Two-photon Rabi model: lowest level of a sector

A doublet (σz = ±1, σ₊ = σ₋† = |↑⟩⟨↓|) couples to an untruncated oscillator a. In units of a's quantum,
H = a†a + 2.5σz + 0.2(a² + a†²)(σ₊ + σ₋).
Enclose the lowest energy E among the states that H connects to |0,↑⟩ (no quanta).

Bounds are rounded outwards (lower ones down, upper ones up). Gaps, misses and percentage errors come from the printed numbers.

a²σ₋ annihilates |0,↑⟩, and a†²σ₋ and a†²σ₊ alternately generate |0,↑⟩, |2,↓⟩, |4,↑⟩, |6,↓⟩, |8,↑⟩, …. In this chain d(n) = ⟨n|H|n⟩ and β(n) = ⟨n−1|H|n⟩², counting sites from 0.
|4j,↑⟩: d(2j) = 4j + 2.5, β(2j) = 0.04(4j)(4j−1).
|4j+2,↓⟩: d(2j+1) = (4j+2) − 2.5 = 4j − 0.5, β(2j+1) = 0.04(4j+2)(4j+1).
Thus d = 2.5, −0.5, 6.5, 3.5, 10.5, 7.5, 14.5, 11.5, … and β = 0, 0.08, 0.48, 1.2, 2.24, 3.6, 5.28, 7.28, ….

For any weight q > 0, a link can lower the energy by at most qψ(n)² + (β/q)ψ(n−1)², by a completed square. So H ≥ diag R, with R(n) = d(n) − q(n) − β(n+1)/q(n+1) and q(0) = 0. The weights q(2j) = 0.5(4j) and q(2j+1) = 0.08(4j+2) give
R(2j) = 4j + 2.5 − 0.5(4j) − 0.5(4j+1) = 2,
R(2j+1) = 4j − 0.5 − 0.08(4j+2) − 0.08(4j+3) = 3.36j − 0.9.
So R = 2, −0.9, 2, 2.46, 2, … and E ≥ R(1) = −0.9.

Now keep sites 0 to 4 exact. For the tail, q(2j) = 0.5(4j) and q(2j+1) = 0.5(4j+2) give
R(2j) = 4j + 2.5 − 0.5(4j) − 0.08(4j+1) = 1.68j + 2.42,
R(2j+1) = 4j − 0.5 − 0.5(4j+2) − 0.08(4j+3) = 1.68j − 1.74.
Beyond site 4, R(n) ≥ R(5) = 1.62 ≥ x = −0.5967, so there the pivots of H − x, eliminated inwards by p(n) = d(n) − x − β(n+1)/p(n+1), are at least q(n). From q(5) = 5, rounding down:
p(4): 11.0967 − 3.6/5 → 10.3767
p(3): 4.0967 − 2.24/10.3767 → 3.8808
p(2): 7.0967 − 1.2/3.8808 → 6.7874
p(1): 0.0967 − 0.48/6.7874 → 0.0259
p(0): 3.0967 − 0.08/0.0259 → 0.0078
All are positive, so E ≥ −0.5967. The state ψ = (18, −200, 20, −6, 1) has Σψ² = 40761 and Σdψ² = 810 − 20000 + 2600 + 126 + 10.5 = −16453.5, and the links subtract 2(3600√0.08 + 4000√0.48 + 120√1.2 + 6√2.24) ≥ 7859.8, so ⟨H⟩ ≤ (−16453.5 − 7859.8)/40761 ≤ −0.5964.

The coupling lowers the level by S = d(1) − E ≈ 0.0966. Each row is a separate certificate, whose pivots keep more digits than the worked ones.
last site kept | lower (pivots) | upper (chain cut there) | gap/S | time
1 | −0.77 | −0.52 | 2.6 | 3 ms
2 | −0.5975 | −0.5935 | 0.041 | 3 ms
3 | −0.59687 | −0.59638 | 0.0051 | 3 ms
4 | −0.596556 | −0.596543 | 1.3e-4 | 4 ms
5 | −0.59655149 | −0.59655061 | 9.1e-6 | 3 ms
6 | −0.596550961 | −0.596550935 | 2.7e-7 | 3 ms

The bound −0.9 misses by 314% of S, of which 19% is ⟨R⟩ − R(1) and 81% the dropped squares. Uncertified, ⟨a†a⟩ ≈ 2.01 and ⟨σz⟩ ≈ −0.963.

Second-order perturbation theory about site 1 gives −0.5 − 0.08/3 − 0.48/7 ≈ −0.5952, which is too high by 1.4% of S. Without the even links (rotating-wave approximation) the lowest level is in the pair |0,↑⟩, |2,↓⟩, at 1 − √(1.5² + 0.08) ≈ −0.5264, which is too high by 73% of S.

With the couplings scaled by λ, new round weights, and the miss and S taken from each row's upper bound:
λ | bound from the least R | E | its miss/S
0.25 | −0.52500 | [−0.50596, −0.50595] | 320%
0.5 | −0.6000 | [−0.5239, −0.5238] | 320%
1.5 | −1.432 | [−0.723, −0.722] | 320%
2 | −2.100 | [−0.913, −0.912] | 288%